Magnetization steps of spins 3/2 on a 12-site fragment of the triangular lattice

All 12 sites have spin s = 3/2. H = Σ J Sᵢ·Sⱼ over 19 bonds:
J = 1 on the path 1–2–…–12, 1–3, 2–4, 4–6, 5–7, 6–8, 7–9, 9–11, 10–12
Bound the lowest energy E(S) of each total spin. With M the total Sᶻ, which M are provably the ground state's in H − hM?

Bounds on E(S) are rounded outwards (lower ones down, upper ones up), and the largest ε is rounded up. Gaps, steps and percentages come from the printed numbers.

The polarized state has E(18) = 19×2.25 = 42.75. A magnon Σ uᵢS⁻ᵢ lowers this by ε if εuᵢ = Σⱼ J sⱼ(uᵢ − uⱼ). Here Σⱼ J sⱼ is 3 on {1,12}, 4.5 on {2,3,5,8,10,11} and 6 on {4,6,7,9}, which leads to ε(ε − 9/2)(ε − 6)²(ε − 15/2)(ε² − 9ε + 9)(ε⁵ − 24ε⁴ + (837/4)ε³ − (1593/2)ε² + (4779/4)ε − 2673/8) = 0. The largest ε is just under 8.939. With each spin split into 2s spins 1/2, magnons are bosons whose hard cores and SᶻSᶻ repulsion (J > 0) only raise the energy, so E(18 − k) ≥ 42.75 − 8.939k, and ε is the saturation field.

For S = 16, split H − 9M into solvable pieces, whose minima add up to a lower bound. S(A) sums the spins on the sites A, and a ⊗ b → c gives the sizes of two spins and of their sum. M′ is a piece's own M:
  0.5 S₁·S₂ − 1.5M′ is least at 3/2 ⊗ 3/2 → 2: 0.5×(−0.75) − 1.5×2 = −3.375; likewise S₁·S₃, S₁₀·S₁₂ and S₁₁·S₁₂
  0.25 S₄·S₆ − 0.75M′ is least at 3/2 ⊗ 3/2 → 2: 0.25×(−0.75) − 0.75×2 = −1.6875; likewise S₇·S₉
  0.25 S₅·S₇ − 0.75M′ is least at 3/2 ⊗ 3/2 → 2: 0.25×(−0.75) − 0.75×2 = −1.6875; likewise S₆·S₈
  0.5 S₄·S(2,3,5) − 3M′ is least at 3/2 ⊗ 9/2 → 5: 0.5×0.75 − 3×5 = −14.625; likewise S₉·S(8,10,11)
  0.25 S₆·S(4,8) − M′ is least at 3/2 ⊗ 3 → 7/2: 0.25×0 − 1×(7/2) = −3.5; likewise S₇·S(5,9)
  0.25 S(1,2,3)² − 2.25M′ is least at spin 7/2: 0.25×15.75 − 2.25×(7/2) = −3.9375; likewise S(10,11,12)²
  0.25 S(2,3,4)² − 2.25M′ is least at spin 7/2: 0.25×15.75 − 2.25×(7/2) = −3.9375; likewise S(9,10,11)²
  0.25 S(4,5,6)² − 2M′ is least at spin 7/2: 0.25×15.75 − 2×(7/2) = −3.0625; likewise S(7,8,9)²
  0.25 S(5,6,7)² − 2.25M′ is least at spin 7/2: 0.25×15.75 − 2.25×(7/2) = −3.9375; likewise S(6,7,8)²
Bonds in several pieces get their full J: 2×0.5 = 1 on 1–2, 2–3, 2–4, 4–5, 5–6, 6–7; 0.5 + 2×0.25 = 1 on 4–6, 5–7 (and bonds equivalent by symmetry). The pieces' fields total 2.25 + 2×1.5 = 5.25 on 1, 12; 3 + 2×2.25 + 1.5 = 9 on 2, 3, 10, 11; 3 + 2.25 + 2 + 1 + 0.75 = 9 on 4, 5, 8, 9; 2×2.25 + 2 + 1 + 2×0.75 = 9 on 6, 7. The field missing on single spins costs at most 2×3.75×(3/2) = 11.25. Subtract the squares' s(s+1) terms, 22.5. The sum is −4×3.375 − 2×1.6875 − 2×1.6875 − 2×14.625 − 2×3.5 − 2×3.9375 − 2×3.9375 − 2×3.0625 − 2×3.9375 − 11.25 − 22.5 = −120, so at M = S, E(S) ≥ −120 + 9S.

A moment bound minimizes ⟨H⟩ requiring only ⟨O†O⟩ ≥ 0 for spin polynomials O of a given degree (at degree 3, scalars and vectors on connected sites), and that S² acts as S(S+1) in the moments used. From degree 2 it also uses two facts about a sector's lowest state: ⟨[H, Sᵢ·Sⱼ×Sₖ]⟩ = 0, and ⟨[O, [H, O]]⟩ ≥ 0 for O = Σ c Sᵢ·Sⱼ. At S = 16 the sizes are 26 (<0.1 s), 654 (1 s) and 2035 (7 s) moments. Certified bounds on E(S), with the pieces retuned for each S:
S | multiplets | magnons ≥ | pieces ≥ | degree 1 ≥ | degree 2 ≥ | degree 3 ≥ | trial ≤
17 | 11 | 33.811 | 33.375 | 16.570 | 33.652 | 33.810 | 33.812
16 | 66 | 24.872 | 24.000 | 9.239 | 25.271 | 25.504 | 25.522
15 | 286 | 15.933 | 15.533 | 2.493 | 17.565 | 17.853 | 17.898
14 | 989 | 6.994 | 7.865 | −3.701 | 10.511 | 10.840 | 10.905
13 | 2871 | −1.945 | 0.750 | −9.373 | 4.097 | 4.460 | 4.551
12 | 7216 | −10.884 | −5.750 | −14.550 | −1.684 | −1.294 | −1.185
11 | 16,016 | −19.823 | −11.609 | −19.252 | −6.865 | −6.457 | −6.322
10 | 31,812 | −28.762 | −17.095 | −23.494 | −11.511 | −11.095 | −10.937
9 | 57,068 | −37.701 | −22.183 | −27.287 | −15.671 | −15.254 | −15.089
8 | 93,016 | −46.640 | −26.500 | −30.638 | −19.372 | −18.959 | −18.790
7 | 138,216 | −55.579 | −30.038 | −33.550 | −22.628 | −22.223 | −22.049
6 | 187,396 | −64.518 | −33.378 | −36.023 | −25.444 | −25.054 | −24.882
5 | 231,308 | −73.457 | −36.157 | −38.051 | −27.817 | −27.448 | −27.280
4 | 258,192 | −82.396 | −37.875 | −39.626 | −29.730 | −29.395 | −29.241
3 | 256,816 | −91.335 | −39.500 | −40.741 | −31.154 | −30.864 | −30.743
2 | 220,286 | −100.274 | −40.650 | −41.412 | −32.070 | −31.804 | −31.701
1 | 149,226 | −109.213 | −40.950 | −41.678 | −32.553 | −32.291 | −32.135
0 | 52,844 | −118.152 | −41.250 | −41.464 | −32.613 | −32.392 | −31.703

Relative to the spectrum's width, about 42.75 + 32.135 = 74.885, the worst gaps to the trial energies are 115% for magnons (at S = 0), 13% for pieces (at S = 0), 23% for degree 1 (at S = 17), 1.2% for degree 2 (at S = 0) and 0.92% for degree 3 (at S = 0).

M = S is lowest wherever its trial energy − hS is below the lower bound − hS′ of every other spin S′. That proves these steps below saturation:
  M = 1 between h = −32.135 + 32.392 = 0.257 and −31.804 + 32.135 = 0.331
  M = 2 between h = −31.701 + 32.291 = 0.59 and −30.864 + 31.701 = 0.837
  M = 3 between h = −30.743 + 31.804 = 1.061 and −29.395 + 30.743 = 1.348
  M = 4 between h = −29.241 + 30.864 = 1.623 and −27.448 + 29.241 = 1.793
  M = 5 between h = −27.28 + 29.395 = 2.115 and −25.054 + 27.28 = 2.226
  M = 6 between h = −24.882 + 27.448 = 2.566 and −22.223 + 24.882 = 2.659
  M = 7 between h = −22.049 + 25.054 = 3.005 and −18.959 + 22.049 = 3.09
  M = 8 between h = −18.79 + 22.223 = 3.433 and −15.254 + 18.79 = 3.536
  M = 9 between h = −15.089 + 18.959 = 3.87 and −11.095 + 15.089 = 3.994
  M = 10 between h = −10.937 + 15.254 = 4.317 and −6.457 + 10.937 = 4.48
  M = 11 between h = −6.322 + 11.095 = 4.773 and −1.294 + 6.322 = 5.028
  M = 12 between h = −1.185 + 6.457 = 5.272 and 4.46 + 1.185 = 5.645
  M = 13 between h = 4.551 + 1.294 = 5.845 and 10.84 − 4.551 = 6.289
  M = 14 between h = 10.905 − 4.46 = 6.445 and 17.853 − 10.905 = 6.948
  M = 15 between h = 17.898 − 10.84 = 7.058 and 25.504 − 17.898 = 7.606
  M = 16 between h = 25.522 − 17.853 = 7.669 and 33.811 − 25.522 = 8.289
  M = 17 between h = 33.812 − 25.504 = 8.308 and 42.75 − 33.812 = 8.938
The widest of these, at 17/18 of the full M, spans 7.0% of the saturation field. The table leaves M = 0 undecided.